Density-matrix bounds for MgNH₂ as the Mg–N bond stretches, (5e, 6o)

The model geometry is planar C2v, with these bond lengths in Å: Mg–N 1.90; each N–H 1.02. Angle: H1–N–H2 107°. From there Mg–N is set to r = 1.6, 1.9, 2.3, 2.8 and 3.2 Å, the pieces moving rigidly. At each point H is the Coulomb Hamiltonian of 5 electrons in the 6 natural orbitals of a ²A₁ CASSCF/def2-SVP solution, with 8 inner orbitals (5 a₁, 1 b₁, 2 b₂) kept full. This finite model is defined by its integrals in double precision, and its lower bounds say nothing about the continuum.

Orbitals at 1.9 Å (C2v labels; main atomic weights; outer means beyond the valence shells):
1 (a₁): σ(Mg–N); N 2p 57%, N 2s 27%
2 (b₁): N 2pπ
3 (a₁): on Mg; Mg 3s 73%, Mg 3p 21%
4 (b₁): partly outer N p
5 (a₁): σ*(Mg–N); Mg 3p 47%, Mg 3s 10%, non-valence 34%
6 (b₂): σ*(N–H); H 1s 40%, N 2p 29%, non-valence 29%

E(r) is H's lowest doublet eigenvalue, in millihartree (mEh) from −255.102 hartree. The correlation energy will mean its depth below Φ, the high-spin determinant of these orbitals with most weight in that state. How do the lower bounds hold up along this path, and what do they prove about its shape?

Energy bounds are rounded outwards (lower ones down, upper ones up). The gaps and percentages that follow come from the printed numbers.

⟨H⟩ is linear in the one- and two-electron density matrices (the moments), so its minimum under conditions that every state obeys is a lower bound, here certified in interval arithmetic. The minimizing moments are called the optimum. With annihilators a, occupations n = a†a and their total N, ⟨B†B⟩ ≥ 0 for any linear combination B of monomials aa (D), a†a† (Q) or a†a (G). For aaa (T1) or a†aa (T2), the three-electron terms cancel in ⟨B†B + BB†⟩ ≥ 0. With S_z = S = 1/2, the sum rules are ⟨X(N↑ − 3)⟩ = ⟨X(N↓ − 2)⟩ = ⟨XS₊⟩ = 0 for X = 1 or a†a.

Full CI gives the trial state Ψ (²A₁), which is numerically exact, so the gaps below are the lower bounds' own slack.
r | natural occupations | weight of Φ | correlation energy | E ≤
1.6 Å | 1.98 1.98 1.00 0.02 0.02 0.00 | 0.98 | 45.1 | 2.088
1.9 Å | 1.98 1.97 1.00 0.03 0.02 0.00 | 0.97 | 48.3 | −47.848
2.3 Å | 1.97 1.97 1.00 0.03 0.03 0.00 | 0.97 | 53.2 | −22.021
2.8 Å | 1.97 1.95 1.00 0.04 0.03 0.00 | 0.96 | 57.8 | 35.584
3.2 Å | 1.97 1.94 1.01 0.05 0.03 0.00 | 0.95 | 60.9 | 76.562

Lower bounds, with each gap as a share of the correlation energy:
r | DQ | DQG | DQG+T1 | DQG+T1+T2
1.6 Å | −95.7 (217%) | 0.554 (3.4%) | 1.524 (1.3%) | 2.021 (0.15%)
1.9 Å | −154.0 (220%) | −49.528 (3.5%) | −48.596 (1.5%) | −47.943 (0.20%)
2.3 Å | −144.3 (230%) | −24.002 (3.7%) | −22.987 (1.8%) | −22.164 (0.27%)
2.8 Å | −108.2 (249%) | 33.13 (4.2%) | 34.362 (2.1%) | 35.426 (0.27%)
3.2 Å | −80.6 (258%) | 72.08 (7.4%) | 74.615 (3.2%) | 76.379 (0.30%)
mean seconds | 0.1 | 0.2 | 0.4 | 2.1

Next is the DQG optimum, uncertified. An eigenvalue is the least value of a condition's mean square over B with coefficients of norm 1 (– if above −10⁻⁵). At 3.2 Å another doublet is so close that the optimum may resemble a mixture of states.
r | DQG gap | largest difference from Ψ's occupations | T1 eigenvalue | T2 eigenvalue | gap closed by T1
1.6 Å | 1.534 | 0.0033 | −0.0024 | −0.0043 | 63%
1.9 Å | 1.680 | 0.0034 | −0.0024 | −0.0041 | 55%
2.3 Å | 1.981 | 0.0043 | −0.0026 | −0.0040 | 51%
2.8 Å | 2.454 | 0.0076 | −0.0029 | −0.0050 | 50%
3.2 Å | 4.482 | 0.27 | −0.0058 | −0.0082 | 57%

At 1.9 Å, Ψ has the leading weights |221000⟩ 0.974, |111110⟩ 0.0086, |201200⟩ 0.0076 (digits are occupations of that point's natural orbitals, in order). The DQG optimum violates T2, for example on orbitals 1 [σ(Mg–N)], 2 [N 2pπ], 4 [partly outer N p] and 5 [σ*(Mg–N)]. Take B₁ = a†₂↑a₂↓a₁↓ and B₂ = a†₅↑a₄↓a₂↓ (braces are anticommutators).
rounded mean of | Ψ | DQG
{B₁†, B₁} = n₁↓(1−n₂↑)n₂↓ + (1−n₁↓)n₂↑(1−n₂↓) = n₂↑ − n₁↓n₂↑ + n₁↓n₂↓ − n₂↑n₂↓ | 0.0026 | 0.0028
{B₂†, B₂} = n₂↓n₄↓(1−n₅↑) + (1−n₂↓)(1−n₄↓)n₅↑ | 0.0005 | −0.0003
{B₁†, B₂} = −[n₂↓ + (1−n₂↓)]a†₁↓a†₅↑a₄↓a₂↑ = −a†₁↓a†₅↑a₄↓a₂↑ | 0.0011 | 0.0020
The last column's −0.0003 for B₂ is already impossible, and the cross term makes it worse. For B = B₁ − 2B₂, ⟨B†B + BB†⟩ = 0.0028 − 4×0.0003 − 4×0.0020 = −0.0064, against 0.0002 in Ψ. Alone, this 2×2 block gives E ≥ −49.468, closing 3.6% of the gap.

That optimum also violates T1, for example on orbitals 1 [σ(Mg–N)], 2 [N 2pπ], 4 [partly outer N p] and 5 [σ*(Mg–N)]. Take B₁ = a₅↑a₄↑a₁↓ and B₂ = a₄↓a₄↑a₂↑.
rounded mean of | Ψ | DQG
{B₁†, B₁} = n₁↓n₄↑n₅↑ + (1−n₁↓)(1−n₄↑)(1−n₅↑) = 1 − n₁↓ − n₄↑ − n₅↑ + n₁↓n₄↑ + n₁↓n₅↑ + n₄↑n₅↑ | 0.0044 | 0.0018
{B₂†, B₂} = n₂↑n₄↑n₄↓ + (1−n₂↑)(1−n₄↑)(1−n₄↓) | 0.0005 | 0.0000
{B₁†, B₂} = [n₄↑ + (1−n₄↑)]a†₁↓a†₅↑a₄↓a₂↑ = a†₁↓a†₅↑a₄↓a₂↑ | −0.0011 | −0.0020
In the last column B₂ has a mean square of about zero, which by Cauchy–Schwarz leaves no room for such a cross term. For B = B₁ + B₂, ⟨B†B + BB†⟩ = 0.0018 + 0.0000 − 2×0.0020 = −0.0022, against 0.0027 in Ψ. Alone, this 2×2 block gives E ≥ −49.490, closing 2.3% of the gap.

At 3.2 Å, where the DQG gap is largest in mEh, Ψ has the leading weights |221000⟩ 0.952, |201200⟩ 0.013, |111110⟩ 0.011. The DQG optimum violates T2, for example on orbitals 1 [N 2pπ], 2 [σ(Mg–N)], 4 [σ*(Mg–N)] and 5 [outer N p]. Take B₁ = a†₅↑a₄↓a₄↑ and B₂ = a†₁↑a₄↑a₂↓.
rounded mean of | Ψ | DQG
{B₁†, B₁} = n₄↑n₄↓(1−n₅↑) + (1−n₄↑)(1−n₄↓)n₅↑ = n₅↑ + n₄↑n₄↓ − n₄↑n₅↑ − n₄↓n₅↑ | 0.0226 | 0.0239
{B₂†, B₂} = (1−n₁↑)n₂↓n₄↑ + n₁↑(1−n₂↓)(1−n₄↑) | 0.0068 | 0.0017
{B₁†, B₂} = −[n₄↑ + (1−n₄↑)]a†₁↑a†₄↓a₅↑a₂↓ = −a†₁↑a†₄↓a₅↑a₂↓ | 0.0074 | 0.0104
In the last column the cross term's size exceeds the Cauchy–Schwarz limit √(0.0239×0.0017) = 0.0064. For B = B₁ − 2B₂, ⟨B†B + BB†⟩ = 0.0239 + 4×0.0017 − 4×0.0104 = −0.0109, against 0.0202 in Ψ. Alone, this 2×2 block gives E ≥ 72.14, closing 1.3% of the gap.

That optimum also violates T1, for example on orbitals 1 [N 2pπ], 2 [σ(Mg–N)], 4 [σ*(Mg–N)] and 5 [outer N p]. Take B₁ = a₄↓a₄↑a₁↑ and B₂ = a₅↑a₄↑a₂↓.
rounded mean of | Ψ | DQG
{B₁†, B₁} = n₁↑n₄↑n₄↓ + (1−n₁↑)(1−n₄↑)(1−n₄↓) = 1 − n₁↑ − n₄↑ − n₄↓ + n₁↑n₄↑ + n₁↑n₄↓ + n₄↑n₄↓ | 0.0219 | 0.0255
{B₂†, B₂} = n₂↓n₄↑n₅↑ + (1−n₂↓)(1−n₄↑)(1−n₅↑) | 0.0061 | 0.0014
{B₁†, B₂} = [n₄↑ + (1−n₄↑)]a†₁↑a†₄↓a₅↑a₂↓ = a†₁↑a†₄↓a₅↑a₂↓ | −0.0074 | −0.0104
In the last column the cross term's size exceeds the Cauchy–Schwarz limit √(0.0255×0.0014) = 0.0060. For B = B₁ + 2B₂, ⟨B†B + BB†⟩ = 0.0255 + 4×0.0014 − 4×0.0104 = −0.0105, against 0.0167 in Ψ. Alone, this 2×2 block gives E ≥ 72.13, closing 1.1% of the gap.

One point's lower bound and another's upper bound enclose E(3.2 Å) − E(1.9 Å), which the trial energies put at 124.41.
conditions | at least | at most | width over that
DQG | 72.08 − (−47.848) = 119.928 | 76.562 − (−49.528) = 126.09 | 5.0%
DQG+T1 | 74.615 − (−47.848) = 122.463 | 76.562 − (−48.596) = 125.158 | 2.2%
DQG+T1+T2 | 76.379 − (−47.848) = 124.227 | 76.562 − (−47.943) = 124.505 | 0.22%
DQG proves that 1.9 Å is the lowest of these points in this orbital space, whereas DQ cannot rule out 1.6 Å, 2.3 Å, 2.8 Å or 3.2 Å.